Free energy of the lattice gas with at most three particles to a bond on the body-centred cubic lattice

The infinite body-centred cubic lattice has a site at each integer (x,y,z). Bonds join sites that differ by (1,0,0), (0,1,0), (0,0,1) or (1,1,1). Each site holds n = 0 to 3 particles, and cᵢⱼ is 1 if nᵢ + nⱼ > 3 and otherwise 0. The Boltzmann weight has a factor (1 − cᵢⱼ) for each bond and (2/3)^nᵢ for each site. Z sums these weights on a box of N sites with free boundaries. Bound p = lim (ln Z)/N, which is −βf per site.

Bounds are rounded outwards (lower ones down, upper ones up), and the gaps between them come from the printed numbers.

Label sublattices by x + y + z mod 2, and give the states 0, 1, 2, 3 independent probabilities (3/5, 2/5, 0, 0) on sublattice 0; (9/19, 6/19, 4/19, 0) on sublattice 1, which breaks no exclusion. By Gibbs–Bogoliubov, p is at least any state's entropy plus its mean log weight, here 0.8595 + (54/95) ln(2/3), so p ≥ 0.6290.

Order the sites by z, then y, then x, and write the weight as a product of one factor W per site, which depends on that site and on a few earlier ones, its shield. Summing over the last site turns its W into a number R(shield), and so on backwards, so each site multiplies Z by between min R and max R. Moving a positive factor from some sites in one W to their translates in another leaves p unchanged, and can make R more even. Site 0 is the origin, and its shield is the first k of 1, 2, … = (−1,0,0), (0,−1,0), (0,0,−1), (−1,−1,−1), (1,−1,0), (0,1,−1), (1,0,−1), (−1,−1,0), (−1,0,−1). States that break an exclusion within the shield cannot occur, and are left out.

With nothing moved, only the sites that interact with site 0 matter.
W = (1 − c₀₁)(1 − c₀₂)(1 − c₀₃)(1 − c₀₄) · (2/3)^n₀. The 256 sums run from R(0003) = 1 to R(0000) = 1 + 2/3 + 4/9 + 8/27 = 65/27.
Hence 1 ≤ e^p ≤ 65/27, and 0.000 ≤ p ≤ 0.879.

At k = 4, move factors from 1 to 0; 2 to 0; 3 to 0 and 4 to 0.
W = (1 − c₀₁)(1 − c₀₂)(1 − c₀₃)(1 − c₀₄) · (2/3)^n₀ · (42/43)^(4n₀² − n₁² − n₂² − n₃² − n₄²). The 256 sums run from R(0003) = 1.236 to R(2222) = 1.457 + 0.884 = 2.341.
Hence, rounding outwards, 1.235 ≤ e^p ≤ 2.342, and 0.211 ≤ p ≤ 0.852.

Next, arbitrary moved factors are optimized for each side separately, the lower one by a local search. The upper bound is then the Markov entropy decomposition, which replaces the entropy per site by that of a site given its shield. Gaps are relative to Δ ≈ 0.665, the midpoint of the best bounds.
k | shield states | p ≥ | p ≤ | gap/Δ | time
4 | 256 | 0.651 | 0.745 | 14% | 0.1 s
5 | 640 | 0.651 | 0.700 | 7.4% | 0.3 s
6 | 1,600 | 0.651 | 0.700 | 7.4% | 0.7 s
7 | 4,800 | 0.651 | 0.679 | 4.2% | 1 s
8 | 8,190 | 0.651 | 0.679 | 4.2% | 3 s
9 | 17,257 | 0.651 | 0.678 | 4.1% | 10 s

Adding (1,−1,0) at k = 5 divides the gap by 1.9, while adding (−1,−1,0) at k = 8 doesn't change it to the digits shown. The local search found no better lower bound with the larger shields, to the digits shown. The Bethe approximation, 0.6604, is not excluded by the bounds. At k = 5, the upper bound is 0.879 with nothing moved, 0.745 with one-site factors and 0.700 with pairs, as with all factors.

The local distribution that attains the k = 9 upper bound has, uncertified, ⟨nᵢ⟩ = 0.582, against 0.568 in the product state. With the weight (2/3)^(nᵢ) changed to w^(nᵢ), the bounds on p are these.
w | product state ≥ | k = 5 ≥ | k = 5 ≤
1/3 | 0.327 | 0.350 | 0.365
1/2 | 0.482 | 0.509 | 0.540
3/5 | 0.571 | 0.596 | 0.638
2/3 | 0.629 | 0.651 | 0.700
3/4 | 0.698 | 0.717 | 0.775
4/5 | 0.739 | 0.755 | 0.818
7/8 | 0.799 | 0.809 | 0.881